Is Seidl's plan optimal for three electrons with a softened Coulomb repulsion?

On a continuous line, the unit cells from x = 0 to 7 have constant densities ρ = A 0.5, B 0.6, C 0.3, D 0.2, E 0.5, F 0.6, G 0.3. Pairs at distance d repel with w = 1/√(d² + 4). V is the least mean repulsion of any plan, a joint distribution of the 3 positions with density ρ.

Bounds on V are rounded outwards (lower ones down, upper ones up), and percentages come from the printed numbers. Numbers after “at least” are rounded down, and those after “within” up, as is the constant κ.

With ∫xρ = 10.1 and ∫x²ρ = 47.00, the mean d² of a pair is at most (47.00 − 102.01/3) ≈ 13.0, which would need a fixed centre of mass. As w is falling and convex in d², V ≥ 0.727.

The running totals of ρ are 0.5, 1.1, 1.4, 1.6, 2.1, 2.7, 3. Seidl's plan puts particles where they reach t, t + 1 and t + 2, for t uniform in (0, 1), moving linearly through
t | positions | repulsion, at the unrounded positions
0 | 0, 1.83, 4.8 | 0.840
0.1 | 0.2, 2, 5 | 0.841
0.4 | 0.8, 3, 5.5 | 0.844
0.5 | 1, 3.5, 5.67 | 0.848
0.6 | 1.17, 4, 5.83 | 0.854
0.7 | 1.33, 4.2, 6 | 0.855
1 | 1.83, 4.8, 7 | 0.796
Integrating over t gives V ≤ 0.839306. The plan would be optimal if w were convex in d, but w is concave below d ≈ 1.41. The tangent at d = 2.55 stays under w down to 0, and using it on that stretch makes w convex and gives V ≥ 0.835112. The two differ because neighbours come within 1.80.

A plan on cell centres becomes a continuous one, with the same distances, when all particles slide together across their cells. This one gives V ≤ 0.8535:
probability | cells | d | repulsion, rounded
0.3 | ACF | 2, 5, 3 | 0.35355 + 0.18570 + 0.27735 = 0.81660
0.2 | ADF | 3, 5, 2 | 0.27735 + 0.18570 + 0.35355 = 0.81660
0.1 | BBF | 0, 4, 4 | 0.50000 + 0.22361 + 0.22361 = 0.94722
0.1 | BEE | 3, 3, 0 | 0.27735 + 0.27735 + 0.50000 = 1.05470
0.3 | BEG | 3, 5, 2 | 0.27735 + 0.18570 + 0.35355 = 0.81660

For a lower bound, take any plan and round each coordinate up or down at random, independently and without bias, to a mesh of spacing h. That adds a variance of h²/6 on average, so if w″ ≤ κ the repulsion rises by at most κh²/6 for each pair, or κh²/2 in all. Here w″ peaks at d² = 6, and κ = 0.0253 suffices. Whatever the plan, each cell's weight goes equally to its ends, giving node occupations m. So for any potential u on the nodes, the rounded plan costs at least the mesh bound, Σmu + min(repulsion − Σu), minimized over all their configurations. For h = 1, with an optimal u rounded:
x = 0, 1, 2, 3, 4, 5, 6, 7: m = 0.25, 0.55, 0.45, 0.25, 0.35, 0.55, 0.45, 0.15; u = 0, 0.1141, 0.2282, 0.2282, 0.2282, 0.2381, 0.124, 0
Rounded down, Σmu is 0.48912 and the minimum is 0.35029, with particles at 0, 2 and 5.

Finer meshes, with upper bounds from sliding plans across cells of side h (the best of which stands for V in gap/V), give
h | nodes | mesh bound | κh²/2, rounded up | V ≥ | V ≤ | gap/V | time
1 | 8 | 0.8394 | 0.0127 | 0.8267 | 0.8535 | 3.2% | 0.01 s
1/2 | 15 | 0.8380 | 0.0032 | 0.8348 | 0.8445 | 1.2% | 0.01 s
1/4 | 29 | 0.83923 | 0.00080 | 0.83843 | 0.84049 | 0.25% | 0.02 s
1/8 | 57 | 0.83922 | 0.00020 | 0.83902 | 0.83964 | 0.074% | 0.05 s
1/16 | 113 | 0.839284 | 0.000050 | 0.839234 | 0.839375 | 0.017% | 0.2 s
1/32 | 225 | 0.839297 | 0.000013 | 0.839284 | 0.839319 | 0.0042% | 1 s

The best of these bounds are 0.839284 ≤ V ≤ 0.839306, so Seidl's plan is within 0.0027%, but not proved optimal. Changing the range in w = 1/√(d² + s), and taking the better of the mesh h = 1/16 and the bounds from Seidl's plan:
s | V ≥ | V ≤ | Seidl's plan | which is
0.25 | 1.0519 | 1.0520 | 1.0520 | optimal, as the tangent at d = 0.64 leaves w unchanged at all its distances
1 | 0.9935 | 0.9936 | 0.9936 | optimal, as the tangent at d = 1.28 leaves w unchanged at all its distances
9 | 0.69531 | 0.69536 | 0.69908 | too high by at least 0.53%
36 | 0.4350 | 0.4351 | 0.4396 | too high by at least 1.0%